Energy bounds for the spin-1 Heisenberg chain with bonds from the substitution A → AAB, B → BBA

An infinite chain has spins Sₙ of length 1 (ħ = 1). A bond of type A adds Sₙ·Sₙ₊₁ to H, and one of type B adds 0.25 Sₙ·Sₙ₊₁. The letters are those of the infinite word that A → AAB, B → BBA generates. Bound the ground-state energy per site, e.

Bounds are rounded outwards (lower ones down, upper ones up). Gaps come from the printed bounds.

The word begins AABAABBBAAABAABBBABBABBA. The letter counts transform by [[2, 1], [1, 2]], with leading eigenvalue 3, so A and B have frequencies 1/2 and 1/2. Counting longer words in the substituted ones gives theirs likewise. Share each term equally among the windows of three spins that hold it. H is the sum of the windows' operators, so e is at least the mean of their lowest levels.

bonds | frequency | operator | lowest level
AA | 1/4 | 0.5 S₁·S₂ + 0.5 S₂·S₃ | −1.5
AB | 1/4 | 0.5 S₁·S₂ + 0.125 S₂·S₃ | −1.04373
BA | 1/4 | 0.125 S₁·S₂ + 0.5 S₂·S₃ | −1.04373
BB | 1/4 | 0.125 S₁·S₂ + 0.125 S₂·S₃ | −0.375

So e ≥ −0.9907.

On four spins equal shares give −1.0001. Shares may depend on the word, if they still add up along the chain. These optimized and rounded ones do better:

bonds | frequency | operator | lowest level
AAA | 1/12 | 0.3 S₁·S₂ + 0.4 S₂·S₃ + 0.3 S₃·S₄ | −1.5170
AAB | 1/6 | 0.3 S₁·S₂ + 0.6 S₂·S₃ + 0.1 S₃·S₄ | −1.5170
ABA | 1/12 | 0.1 S₁·S₂ + 0.05 S₂·S₃ + 0.1 S₃·S₄ | −0.4175
ABB | 1/6 | 0.1 S₁·S₂ + 0.1 S₂·S₃ + 0.05 S₃·S₄ | −0.3792
BAA | 1/6 | 0.1 S₁·S₂ + 0.6 S₂·S₃ + 0.3 S₃·S₄ | −1.5170
BAB | 1/12 | 0.1 S₁·S₂ + 0.8 S₂·S₃ + 0.1 S₃·S₄ | −1.6700
BBA | 1/6 | 0.05 S₁·S₂ + 0.1 S₂·S₃ + 0.1 S₃·S₄ | −0.3792
BBB | 1/12 | 0.05 S₁·S₂ + 0.15 S₂·S₃ + 0.05 S₃·S₄ | −0.3792

So e ≥ −0.9641.

From above, cut the chain into blocks in symmetrized ground states, so that cut bonds average to zero. For example, open blocks have ground energies −2.000 for A, −0.500 for B, −4.646 for AAA, −3.387 for AAB, −4.044 for ABA, −2.570 for ABB, −2.323 for BAB and −1.161 for BBB. Optimized cuts give e ≤ −0.722 for blocks of up to 2 spins, −0.858 for 4, −0.878 for 6, −0.884 for 8 and −0.889 for 10. With up to six, the main blocks are ABBAB (17% of the spins), AABAA (17%) and BAAA (14%). After 6 substitutions A and B become blocks of 729 and 729 spins that tile the chain with the frequencies of A and B. On them, matrix-product states of bond dimension 16 have energies of at most −660.18 and −660.38, so the mean energy over the mean length gives e ≤ −0.905.

In the optimized lower bounds below, each window may pass to the next any operator on their common spins, which can beat the shares printed above. A gap is the distance to −0.905, as a fraction of |e| ≈ 0.905.

spins | words | equal shares | gap | optimized | gap | time
3 | 4 | −0.9907 | 9.5% | −0.9907 | 9.5% | 0.2 s
4 | 8 | −1.0001 | 11% | −0.964 | 6.5% | 0.7 s
5 | 12 | −0.956 | 5.6% | −0.926 | 2.3% | 2 s
6 | 16 | −0.959 | 6.0% | −0.919 | 1.5% | 19 s

Hence −0.919 ≤ e ≤ −0.905. The lower bound comes from the optimized windows of six spins in this table, by a separate certificate that is not printed.